Delsarte–Yudin bounds for 51 particles on the sphere S² with the flat-topped repulsion exp(−r⁸)

N = 51 classical particles lie on the unit sphere in ℝ³, and r is the chord between two. The energy E sums exp(−r⁸) over all 1275 pairs, and E₀ is its minimum. Particles may coincide.

Bounds are rounded outwards (lower ones down, upper ones up). Gaps and the slack on the trial come from the printed bounds, and shares of the slack are rounded so that they add up.

Write exp(−r⁸) as f(t), with t = x·y = 1 − r²/2. The zonal polynomials of S² are P₁ = t, P₂ = (3t² − 1)/2, P₃ = (5t³ − 3t)/2, P₄ = (35t⁴ − 30t² + 3)/8, P₅ = (63t⁵ − 70t³ + 15t)/8, … By the addition theorem, each structure factor S_k = 1 + (2/51) Σ_pairs P_k(t) is a sum of squares. For h = Σ c_k P_k,
E = 1300.5 c₀ − 25.5 h(1) + Σ_pairs (f − h) + 25.5 Σ_(k≥1) c_k S_k,
so E₀ ≥ 1300.5 c₀ − 25.5 h(1) if h ≤ f and c₁, c₂, … ≥ 0. Numerically f = 0.227 + 0.514 P₁ + 0.446 P₂ + 0.128 P₃ − 0.159 P₄ − 0.221 P₅ − 0.0867 P₆ + … The negative P₄ term rules out h = f.

Linear programs find h, and interval arithmetic proves h ≤ f. The dual optimum (uncertified) gives a particle w partners at each contact point t, and its first negative S_k shows the least degree worth trying next. Up to degree 1 nothing beats h = 0 noticeably.
degree | t (w) with w ≥ 0.01 | f(t) | lower bound | next S_k ≤ −0.002 (k ≤ 30) | seconds
2 | −1 (12.5), 0.306 (37.5) | <10⁻¹², 0.024 | 23 | S₃ = −26 | 0.03
3 | −0.682 (19.6), 0.304 (25.9), 1 (4.5) | <10⁻¹², 0.023, 1 | 129.9 | S₄ = −1.1 | 0.04
4 | −0.69 (19.2), 0.29 (26.1), 1 (4.7) | <10⁻¹², 0.017, 1 | 130.4 | S₇ = −4.0 | 0.04
7 | −0.74 (14.7), −0.418 (5.8), 0.305 (24.9), 1 (4.7) | <10⁻¹², <10⁻¹², 0.024, 1 | 133.80 | S₁₇ = −2.2 | 0.03
17 | −0.755 (12.6), −0.578 (3.3), −0.402 (4.6), 0.306 (24.9), 1 (4.6) | <10⁻¹², <10⁻¹², <10⁻¹², 0.024, 1 | 133.98 | S₂₇ = −0.91 | 0.04
27 | −0.758 (12.6), −0.532 (4.3), −0.403 (3.6), 0.306 (24.9), 1 (4.6) | <10⁻¹², <10⁻¹², <10⁻¹², 0.024, 1 | 133.99 | – | 0.07

The best of 300 descents puts the particles on 9 sites, to within r = 0.02: 6 sites holding 6 and 3 sites holding 5. Pairs of sites lie at t = −0.763 (×6), −0.689 (×6), −1/2 (×3), −0.051 (×3), 0.288 (×6), 0.344 (×12). Its S_k start 0, 0.16, 0.13, 1.4, 19, 6.0. Its verified energy gives 133.99 ≤ E₀ ≤ 142.30. Relative to the upper bound, the gap is 84% at degree 2, 8.7% at 3, 8.4% at 4, 6.0% at 7, 5.8% at 17 and 5.8% at 27.

A short certificate is exactly
h = 0.1221 + 0.326 P₁ + 0.311 P₂ + 0.2 P₃ + 0.04 P₇,
with h ≤ f proved on 14 subintervals. It has h(1) = 0.9991 against f(1) = 1, so E₀ ≥ 133.31. Its slack on the trial is 8.99. From unrounded values, the S_k supply 31.5% of that, including S₂ (14.3%), S₃ (7.2%) and S₇ (10.0%). The table shares out the rest, assigning the trial's pairs to the nearest local minimum of f − h.
t | P₁, P₂, P₃, P₇ | f | h | pairs | share of slack
−0.742 | −0.742, 0.326, 0.092, 0.002 | <10⁻¹² | −4×10⁻⁵ | 396 | 2.0%
−0.421 | −0.421, −0.234, 0.445, −0.038 | <10⁻¹² | −0.0005 | 75 | 1.0%
0.305 | 0.305, −0.36, −0.387, −0.216 | 0.0239 | 0.0235 | 684 | 64.3%
1 | 1, 1, 1, 1 | 1.0000 | 0.9991 | 120 | 1.2%

The same h gives E₀ ≥ 0.06105N² − 0.49955N for every N.
N | lower | trial's sites × occupancy | upper
49 | 122.10 | 2×7 + 5×6 + 1×5 | 131.85
50 | 127.64 | 6×6 + 2×5 + 1×4 | 137.14
51 | 133.31 | 6×6 + 3×5 | 142.30
52 | 139.10 | 7×6 + 2×5 | 148.43
53 | 145.0 | 1×7 + 6×6 + 2×5 | 155.6

Must particles come close? If all pairs have r ≥ r₀, h ≤ f is only needed there, and degree 30 gives E ≥ 134.65 for r₀ = 0.05, E ≥ 141.67 for r₀ = 0.1 and E ≥ 174.8 for r₀ = 0.2. The last exceeds the upper bound, so every ground state has a pair with r < 0.2.